Branching on symmetry in a 2-RDM bound: 6 electrons in 6 orbitals of MnO(NH)₂⁺ with its Mn–O bond stretched to 2.70 Å

MnO(NH)₂⁺, trigonal planar at the metal, with its Mn–O bond stretched from 1.59 to 2.70 Å. It lies in the yz plane. We keep 6 electrons in 6 localized RHF/def2-SVP orbitals, and freeze the other 42. Filled in the mean field: 1 = dxy(Mn), 2 = p(N5), 3 = py(O). Empty: 4 = px(O) − px(N3), 5 = px(O) − px(N5), 6 = dyz(Mn).

H = Σ h_pq E_pq + ½ Σ (pq|rs)(E_pq E_rs − δ_qr E_ps), where E_pq = a_p†a_q + b_p†b_q, and a and b annihilate up and down electrons. Our bounds are for this finite model, defined by these rounded integrals, with h_pq = h_qp, (pq|rs) = (qp|rs) = (rs|pq) and all others zero. Repulsion integrals under 2 were replaced by their mean field. All energies are in millihartree.
h11 = −2561, h22 = −2308, h33 = −2154, h44 = −1764, h55 = −2335, h66 = −2437, h14 = 190, h15 = −39, h23 = −4, h26 = −75, h36 = −8, h45 = −93
(11|11) = 706, (11|22) = 331, (11|33) = 184, (11|44) = 338, (11|55) = 338, (11|66) = 680, (22|22) = 600, (22|33) = 153, (22|44) = 197, (22|55) = 494, (22|66) = 346, (33|33) = 801, (33|44) = 247, (33|55) = 247, (33|66) = 191, (44|44) = 516, (44|55) = 214, (44|66) = 340, (55|55) = 516, (55|66) = 340, (66|66) = 762
(12|12) = 4, (14|14) = 54, (15|15) = 54, (16|16) = 26, (25|25) = 24, (26|26) = 27, (34|34) = 7, (35|35) = 7, (45|45) = 31, (46|46) = 7, (56|56) = 7
(11|14) = −114, (11|15) = 114, (11|23) = 2, (11|26) = 56, (11|36) = 10, (11|45) = −51, (22|14) = −25, (22|15) = −54, (22|26) = −55, (22|36) = 4, (22|45) = −42, (33|14) = −13, (33|15) = 13, (33|23) = −3, (33|26) = 11, (33|36) = −20, (33|45) = 102, (44|14) = 49, (44|15) = 28, (44|26) = 17, (44|45) = −23, (55|14) = −28, (55|15) = −49, (55|26) = −35, (55|45) = −23, (66|14) = −107, (66|15) = 107, (66|23) = 2, (66|26) = 64, (66|36) = 11, (66|45) = −47
(12|16) = 4, (12|25) = −7, (12|46) = −2, (12|56) = 2, (14|15) = −32, (14|26) = −16, (14|36) = −2, (15|26) = 29, (15|36) = 2, (16|25) = 2, (16|46) = −7, (16|56) = 7, (24|25) = −2, (25|56) = −5, (26|45) = 2, (34|35) = 7, (36|45) = −4, (46|56) = −2

We want a narrow window on the energy E of the lowest singlet. Does symmetry help more than further positivity conditions? The variational 2-RDM (two-electron reduced density matrix) lower bound, or bootstrap, is a semidefinite program. Its unknowns are the one- and two-body moments (expectation values), and it minimizes ⟨H⟩ under conditions that the true state meets. The moments that it finds, the minimizer, need not be those of any state. They can be taken real, and averaged over spin rotations and the changes of orbitals' signs that leave H unchanged. We start with the sum rules ⟨N⟩ = 6, ⟨E_pq N⟩ = 6⟨E_pq⟩ and ⟨S²⟩ = 0, and with ⟨O†O⟩ ≥ 0 for every O that removes two electrons (the P condition), adds two (Q) or moves one (G). Our plan from the start is to branch on a symmetry. In the first step we compare that with some cheap conditions, and then we set a target for the gap. At each later step we try further conditions, going on to larger ones, up to a limit, if none gains much. We shortlist them by their results, and from that list keep the cheapest that meets the target, or else the cheapest that gains at least nine tenths as much as the best.

For orbital 1, say, α1 = a1†a1, β1 = b1†b1, α1′ = 1 − α1, n1 = E11, m1 = 2 − n1, q1 = n1 − 1, S1 is its spin, and z1 and s1 project on zero and single occupation. A configuration lists the number of electrons in each orbital. The upper bound comes from a trial state, here the lowest singlet eigenvector, at −9369.405. Its main configurations, with their weights rounded down, are 211110 49.6%, 211020 42.6%, 211200 1.9%, 111120 1.9%, 101121 1.4%, 011220 0.97%. Numbers are computed in floating point unless they are called proved. Proved bounds are rounded outwards. Unproved energies and gains can be off by 1 in their last digit, as we round them so that they add up. Working uses the printed numbers, an expectation value given without working uses the unrounded moments, and a 0 may be a small number rounded.

Step 1. P, Q and G give −9403.149, which leaves a gap of 33.744. We show a few of the moments, rounded, in units of 10⁻³. We mostly pick ones that differ a lot from the trial state's, or that a test below depends on.
moment | meaning | trial state | minimizer
m1 | holes in dxy(Mn) | 65 | 218
q3 | excess electrons in py(O) | 0 | 91
q5 | excess electrons in orbital 5 | 457 | 257
S2·S6 | spin correlation of p(N5) and dyz(Mn) | 0 | −58
E41 | an electron from dxy(Mn) to orbital 4 | 112 | 159
E51 | an electron from dxy(Mn) to orbital 5 | −100 | −159
E45q3 | an electron from orbital 5 to orbital 4, times excess electrons in py(O) | 0 | −92
Against the trial state, the minimizer changes the terms of H that move no electrons by +27.25. Among the others, it saves most on moving an electron from dxy(Mn) to orbital 5 (−25.07), then an electron from dxy(Mn) to orbital 4 (−15.12), then an electron from p(N5) to dyz(Mn) (−10.21).

To find the numbered tests, we scan thousands of simple inequalities at the minimizer, and pick a few that it breaks, favouring short ones with a large estimated gain. For contrast, we sometimes add one that it meets.

Erdahl's T1 condition is ⟨O†O + OO†⟩ ≥ 0 for any sum O of products of three annihilators. The three-body terms cancel.
(1) This tests the amplitude for moving an electron from orbital 5 to orbital 4 with the T1 operators u = a3b3a4 and v = a3b3a5, writing (u,v) for ⟨u†v + vu†⟩.
(u,u) = ⟨α3β3α4 + α3′β3′α4′⟩ = ⟨½ − ½ q3 − ½ s3 + ½ q3n4⟩ = 500 − ½(91) − ½(908) + ½(50) = 25.5
(v,v) = ⟨α3β3α5 + α3′β3′α5′⟩ = ⟨½ − ½ s3 + ½ q3q5⟩ = 500 − ½(908) + ½(−59) = 16.5
(u,v) = ⟨−a4†a5 + a4†a5α3 + a4†a5β3⟩ = ⟨½ E45q3⟩ = ½(−92) = −46
For O = u + v, (O,O) = 25.5 + 16.5 + 2(−46) = −50, which is impossible. The trial state gives 0.9.

T2 is like T1, but for products of a creator followed by two annihilators. Three sets in braces give the orbitals for each of O's three factors. Doublet or quartet limits O to that spin. We can ask that a few orbitals have a positive reduced density matrix, with only the electron numbers and spins that the other orbitals can complete. Its higher moments are new unknowns, shared with any other condition on those orbitals.
A condition's cost is its number of Lagrange multipliers: one for an equation or inequality, and r(r + 1)/2 for each spin block with r rows, which makes 2034 for P, Q and G. Its least eigenvalue is that of its matrix at the current minimizer, in the moments' units, with a row for each distinct product of operators. Its gain is the rise in the bound when we add it and solve again. A density matrix has a row for each allowed state. Higher moments are chosen to make the least eigenvalue as large as possible, even where kept conditions share them.
To search for good orbitals for a type of condition, we estimate the gains of many choices, solve with up to three of the most promising, and list the best. Other candidates may just take the orbitals of a numbered test. In all we solve with 5 conditions, and list 4.
condition | cost | least eigenvalue | gain
density matrix of {1,4,5} | 105 | −5.3 | 8.669
density matrix of {3,4,5} | 105 | −1.8 | 4.961
quartet T1 | 210 | −22 | 1.420
T2 on {1,4,5}†{1,4}{1,5} | 276 | −42 | 4.878

Now consider symmetry. Every term of H changes the number of electrons in {1,4,5} by an even amount, so an eigenstate can be taken to have a definite parity there, which is that of the number of singly occupied orbitals.
{1,4,5} is even in the trial state, which requires four inequalities. The minimizer does worst on s1 + s4 − s5 ≥ 0, with ⟨s1 + s4 − s5⟩ = 114 + 593 − 633 = 74, which passes this test.

We can add the density matrix of such a set with both parities, or branch: solve once with only its even states and once with only its odd ones, and take the lower of the two bounds.
orbitals | both parities | even | odd | gain
{1,4,5} | −9394.480 | −9391.864 | −9361.916 | 11.285
As planned, we branch on {1,4,5}, which gains more than the best of the conditions above, though we put a low cap on their cost. The density matrix with both parities already gives 8.669 of that gain. Adding all of T1 instead would gain 14.099 at a cost of 2695. The odd branch is already above the trial state, so only the even one needs more work, and its gap is 22.459. We set a target of 4. From now on, a density matrix keeps only the states that can occur in that branch.

Step 2.
moment | meaning | trial state | minimizer
q3 | excess electrons in py(O) | 0 | 87
s3 | py(O) singly occupied | 999 | 912
S2·S6 | spin correlation of p(N5) and dyz(Mn) | 0 | −53
E51 | an electron from dxy(Mn) to orbital 5 | −100 | −155
E45q3 | an electron from orbital 5 to orbital 4, times excess electrons in py(O) | 0 | −64

The negative eigenvalues of the whole T1 matrix, over spin orbitals, add up to −750 in those units, with most weight on products of the orbitals 234 (7%), 156 (6%), 245 (6%) and 235 (6%). Those of T2 add up to −3158, led by 2†35 (3%), 2†23 (2%), 5†25 (2%) and 2†34 (2%).

(2) An odd number of electrons in py(O) leaves a net spin. With Y = q3 and T = 2 S2 + S3 + 2 S6, Y + 2Tz is odd, so its square is at least 1, and averaging over rotations gives 3Y² + 4T² ≥ 3.
⟨Y²⟩ = ⟨1 − s3⟩ = 1000 − 912 = 88
⟨T²⟩ = ⟨3 s2 + ¾ s3 + 3 s6 + 4 S2·S3 + 8 S2·S6 + 4 S3·S6⟩ = 3(913) + ¾(912) + 3(81) + 4(−643) + 8(−53) + 4(−14) = 614
⟨3Y² + 4T² − 3⟩ = 3(88) + 4(614) − 3000 = −280, which is impossible. The trial state gives 180.

(3) The spin of p(N5) can couple to dyz(Mn) only while that holds one electron, and S2·S6 is −¾ in a singlet and ¼ in a triplet. So S2·S6 ≥ −¾ s6.
⟨¾ s6 + S2·S6⟩ = ¾(81) + (−53) = 7.75, so it holds. The trial state gives 16.8.

(4) This tests the amplitude for moving an electron from orbital 5 to orbital 4 with the T1 operators u = a3b3a4, v = a3b3a5 and w = a1a3b3.
(u,u) = ⟨α3β3α4 + α3′β3′α4′⟩ = ⟨½ − ½ q3 − ½ s3 + ½ q3n4⟩ = 500 − ½(87) − ½(912) + ½(21) = 11
(v,v) = ⟨α3β3α5 + α3′β3′α5′⟩ = ⟨½ − ½ s3 + ½ q3q5⟩ = 500 − ½(912) + ½(−45) = 21.5
(w,w) = ⟨α1α3β3 + α1′α3′β3′⟩ = ⟨½ + ½ q3 − ½ s3 − ½ m1q3⟩ = 500 + ½(87) − ½(912) − ½(60) = 57.5
(u,v) = ⟨−a4†a5 + a4†a5α3 + a4†a5β3⟩ = ⟨½ E45q3⟩ = ½(−64) = −32
(u,w) = ⟨−a4†a1 + a4†a1α3 + a4†a1β3⟩ = ⟨½ E41q3⟩ = ½(−9) = −4.5
(v,w) = ⟨−a5†a1 + a5†a1α3 + a5†a1β3⟩ = ⟨½ E51q3⟩ = ½(−32) = −16
For O = 5u + 4v + w, (O,O) = 25(11) + 16(21.5) + 57.5 + 40(−32) + 10(−4.5) + 8(−16) = −776.5, which is impossible. The trial state gives 17.4.

Braces limit O to some orbitals. A triangle inequality says that the probabilities of an occupation pattern on three spin orbitals and of its opposite have a nonnegative sum.
We solve with 15 conditions, and list 10.
condition | cost | least eigenvalue | gain
(4) with any coefficients | 6 | −19 | 1.920
density matrix of {2,6} | 15 | −1.2 | 0.077
T1 on {3,4,5} | 37 | −17 | 1.597
T2 on {2,6} | 39 | −4.6 | 0.077
(2) for every choice of orbitals | 60 | – | 0.199
T2 on {1,4,5}†{2}{4,5} | 99 | −34 | 1.246
density matrix of {3,4,5} | 104 | −1.1 | 5.111
quartet T1 | 210 | −11 | 0.579
T1 on {1,3,4,5} | 220 | −20 | 2.033
all triangle inequalities | 440 | −0.43 | 0.001
We keep the density matrix of {3,4,5}, and the gap falls to 17.348.

Step 3.
moment | meaning | trial state | minimizer
q3 | excess electrons in py(O) | 0 | 82
s3 | py(O) singly occupied | 999 | 918
m1n6 | holes in dxy(Mn) times electrons in dyz(Mn) | 35 | 143
E51 | an electron from dxy(Mn) to orbital 5 | −100 | −139
E41m1 | an electron from dxy(Mn) to orbital 4, times holes in dxy(Mn) | −24 | −51

The negative eigenvalues of T1 add up to −688, led by 126 (7%), 146 (6%), 156 (6%) and 235 (5%). Those of T2 add up to −2781, led by 2†16 (3%), 1†25 (2%), 2†14 (2%) and 2†34 (2%).

(5) This tests the amplitude for moving an electron from dxy(Mn) to orbital 4 with the T1 operators u = a1b1a6, v = b1a4a6 and w = b1a5a6.
(u,u) = ⟨α1β1α6 + α1′β1′α6′⟩ = ⟨½ n6 + z1 − ½ m1n6⟩ = 24
(v,v) = ⟨β1α4α6 + β1′α4′α6′⟩ = ⟨½ m1 − ¼ m1n4 − ¼ m1n6 + ¼ n4n6 − ⅓ S1·S4 − ⅓ S1·S6 + ⅓ S4·S6⟩ = 29
(w,w) = ⟨β1α5α6 + β1′α5′α6′⟩ = ⟨¼ m1 + ¼ n6 − ¼ m1q5 − ¼ m1n6 + ¼ q5n6 − ⅓ S1·S5 − ⅓ S1·S6 + ⅓ S5·S6⟩ = 23
(u,v) = ⟨a4†a1β1′ − a4†a1α6⟩ = ⟨½ E41m1 − ⅙ E41n6 + ⅙ E61E46⟩ = −29
(u,w) = ⟨a5†a1β1′ − a5†a1α6⟩ = ⟨½ E51m1 − ⅙ E51n6 + ⅙ E61E56⟩ = 16
(v,w) = ⟨−a4†a5β1′ + a4†a5α6⟩ = ⟨−⅓ E45m1 + ⅙ E45n6 + ⅙ E41E15 − ⅙ E65E46⟩ = 6
For O = 5u + 4v − 3w, (O,O) = 25(24) + 16(29) + 9(23) + 40(−29) − 30(16) − 24(6) = −513, which is impossible. The trial state gives 86. Mixing in 513/599 ≈ 86% of the trial state would repair it, so alone it can close at most that much of the gap.

We solve with 21 conditions, and list 10.
condition | cost | least eigenvalue | gain
(5) alone | 1 | – | 0.625
(5) with any coefficients | 6 | −9.8 | 0.635
quartet T1 on {2,3,4,5,6} | 55 | −7.2 | 0.208
T2 on {2,3,6}†{6}{1,4} | 99 | −11 | 0.057
quartet T1 | 210 | −11 | 0.396
T1 on {1,4,5,6} | 220 | −13 | 1.473
T2 on {2,3,6} | 423 | −7.3 | 0.149
T1 on {1,4,5}{1,2,4,6}{1,2,5,6} | 796 | −25 | 4.766
T1 on {1,2,4,5,6} | 875 | −25 | 4.969
quartet T2 on {2,3,4,5,6} | 1275 | −22 | 0.974
We keep T1 on {1,4,5}{1,2,4,6}{1,2,5,6}, and the gap falls to 12.582.

Step 4.
moment | meaning | trial state | minimizer
q3 | excess electrons in py(O) | 0 | 81
s3 | py(O) singly occupied | 999 | 919
E51 | an electron from dxy(Mn) to orbital 5 | −100 | −152
E62 | an electron from p(N5) to dyz(Mn) | 82 | 170
E45q3 | an electron from orbital 5 to orbital 4, times excess electrons in py(O) | 0 | −21
Against the trial state, the minimizer changes the terms of H that move no electrons by +12.52. Among the others, it saves most on moving an electron from dxy(Mn) to orbital 5 (−13.76), then an electron from p(N5) to dyz(Mn) (−7.24), then an electron from dxy(Mn) to orbital 4 (−7.14).

The negative eigenvalues of T1 add up to −442, led by 126 (9%), 345 (7%), 134 (6%) and 256 (6%). Those of T2 add up to −1976, led by 3†26 (3%), 2†35 (3%), 2†34 (3%) and 2†16 (2%).

(6) This tests the amplitude for moving an electron from orbital 5 to orbital 4 with the T1 operators u = a3b3a4, v = a3b3a5, w = a1a3b3 and x = b3a4a6.
(u,u) = ⟨α3β3α4 + α3′β3′α4′⟩ = ⟨½ − ½ q3 − ½ s3 + ½ q3n4⟩ = 4
(v,v) = ⟨α3β3α5 + α3′β3′α5′⟩ = ⟨½ − ½ s3 + ½ q3q5⟩ = 27
(w,w) = ⟨α1α3β3 + α1′α3′β3′⟩ = ⟨½ + ½ q3 − ½ s3 − ½ m1q3⟩ = 52
(x,x) = ⟨β3α4α6 + β3′α4′α6′⟩ = ⟨½ − ½ q3 − ¼ n4 − ¼ n6 + ¼ q3n4 + ¼ q3n6 + ¼ n4n6 − ⅓ S3·S4 − ⅓ S3·S6 + ⅓ S4·S6⟩ = 308
(u,v) = ⟨−a4†a5 + a4†a5α3 + a4†a5β3⟩ = ⟨½ E45q3⟩ = −11
(u,w) = ⟨−a4†a1 + a4†a1α3 + a4†a1β3⟩ = ⟨½ E41q3⟩ = −7
(u,x) = ⟨−a6†a3 + a6†a3β3 + a6†a3α4⟩ = ⟨−½ E63m3 + ⅙ E63n4 − ⅙ E43E64⟩ = 16
(v,w) = ⟨−a5†a1 + a5†a1α3 + a5†a1β3⟩ = ⟨½ E51q3⟩ = −15
(v,x) = ⟨−a4†a6†a5a3⟩ = ⟨−⅙ E43E65 + ⅙ E63E45⟩ = 20
(w,x) = ⟨a4†a6†a3a1⟩ = ⟨⅙ E41E63 − ⅙ E61E43⟩ = 12
For O = 12u + 6v + 3w − x, (O,O) = 144(4) + 36(27) + 9(52) + 308 + 144(−11) + 72(−7) − 24(16) + 36(−15) − 12(20) − 6(12) = −1000, which is impossible. The trial state gives 317.

We solve with 16 conditions, and list 11.
condition | cost | least eigenvalue | gain
(6) with any coefficients | 10 | −4.8 | 0.457
T2 on {2,3}†{6}{2,3} | 46 | −9.0 | 0.156
T1 on {3}{3,6}{1,4,5} | 51 | −8.7 | 0.719
quartet T1 | 210 | −10 | 0.106
density matrix of {1,4,5,6} | 245 | −0.74 | 5.624
T2 on {2,3,6} | 423 | −10 | 0.181
all triangle inequalities | 440 | 1.7 | 0.000
T1 on {1,2,4,5,6} | 875 | −2.5 | 0.203
T1 on {1,2,3,4,5} | 875 | −20 | 1.003
all of T1 | 2695 | −26 | 2.224
quartet T2 on {1,2,3,4,5}†{1,3,4,5,6}{2,3,4,5,6} | 2850 | −27 | 1.154
The last addition has cut the gain of T1 on {1,2,4,5,6} from 4.969 to 0.203. We keep the density matrix of {1,4,5,6}, and the gap falls to 6.958.

Step 5. The unit is now 10⁻⁴.
moment | meaning | trial state | minimizer
q3 | excess electrons in py(O) | 5 | 574
s3 | py(O) singly occupied | 9993 | 9417
S2·S6 | spin correlation of p(N5) and dyz(Mn) | −1 | −351
E51 | an electron from dxy(Mn) to orbital 5 | −1004 | −1333
E45q3 | an electron from orbital 5 to orbital 4, times excess electrons in py(O) | 2 | −129

The negative eigenvalues of T1 add up to −4165, led by 126 (7%), 236 (7%), 136 (7%) and 345 (6%). Those of T2 add up to −18222, led by 2†35 (4%), 3†26 (3%), 3†25 (2%) and 2†34 (2%).

(7) This tests the amplitude for moving an electron from orbital 5 to orbital 4 with the T1 operators u = a3b3a4, v = a3b3a5 and w = a1a3b3.
(u,u) = ⟨α3β3α4 + α3′β3′α4′⟩ = ⟨½ − ½ q3 − ½ s3 + ½ q3n4⟩ = 5000 − ½(574) − ½(9417) + ½(44) = 26.5
(v,v) = ⟨α3β3α5 + α3′β3′α5′⟩ = ⟨½ − ½ s3 + ½ q3q5⟩ = 5000 − ½(9417) + ½(−261) = 161
(w,w) = ⟨α1α3β3 + α1′α3′β3′⟩ = ⟨½ + ½ q3 − ½ s3 − ½ m1q3⟩ = 5000 + ½(574) − ½(9417) − ½(395) = 381
(u,v) = ⟨−a4†a5 + a4†a5α3 + a4†a5β3⟩ = ⟨½ E45q3⟩ = ½(−129) = −64.5
(u,w) = ⟨−a4†a1 + a4†a1α3 + a4†a1β3⟩ = ⟨½ E41q3⟩ = ½(−157) = −78.5
(v,w) = ⟨−a5†a1 + a5†a1α3 + a5†a1β3⟩ = ⟨½ E51q3⟩ = ½(−269) = −134.5
For O = 4u + 2v + w, (O,O) = 16(26.5) + 4(161) + 381 + 16(−64.5) + 8(−78.5) + 4(−134.5) = −749, which is impossible. The trial state gives 75.

T2′ extends T2 by letting each of its two squares add its own single annihilators, on any of the same orbitals, to O.
We solve with 20 conditions, and list 12.
condition | cost | least eigenvalue | gain
(7) alone | 1 | – | 0.291
quartet T1 | 210 | −120 | 0.093
T1 on {1,3,4,5} | 220 | −39 | 0.310
T2 on {2,3,6} | 423 | −90 | 0.205
all triangle inequalities | 440 | 27 | 0.000
density matrices of {1,2,5,6} and {2,3,5,6} | 953 | −21 | 4.676
quartet T2 on {1,4,5}†{1,3,4,5,6}{2,3,4,5,6} | 1035 | −198 | 0.515
T2 on {1,4,5}†{2,3,5}{1,2,3,4} | 2208 | −247 | 0.541
T2 on {2,3,5,6} | 2380 | −174 | 0.417
all of T1 | 2695 | −304 | 1.786
T2′ on {1,2,5,6} | 2928 | −128 | 1.159
T2′ on {1,2,3,4,5}†{1,2,3,5,6}{2,3,4,5,6} | 19503 | −466 | 4.382
We keep the density matrices of {1,2,5,6} and {2,3,5,6}, and the gap falls to 2.282.

That meets the target. Without branching, the same additions and the density matrix of {1,4,5} with both parities would leave 3.046. For comparison, the even branch would leave 12.670 with all of T1 at a cost of 2695, or 2.673 with all of T2′ at a cost of 30201.

For the conditions that we kept, the Lagrange multipliers write H as a constant plus terms with nonnegative expectation values (a sum-of-squares certificate, too long to print). Rounding them and the trial state, checking in exact arithmetic and rounding the result outwards proves that the odd branch is at least −9361.916, and that −9371.687 ≤ E ≤ −9369.404.
Evaluating the certificate in the trial state shows where the remaining gap is, rounded so as to add up: 0.131 in P, 0.086 in Q, 1.189 in G, 0.002 in the density matrix of {1,4,5}, 0.264 in the density matrix of {3,4,5}, 0.082 in T1 on {1,4,5}{1,2,4,6}{1,2,5,6}, 0.163 in the density matrix of {1,4,5,6} and 0.365 in the density matrices of {1,2,5,6} and {2,3,5,6}.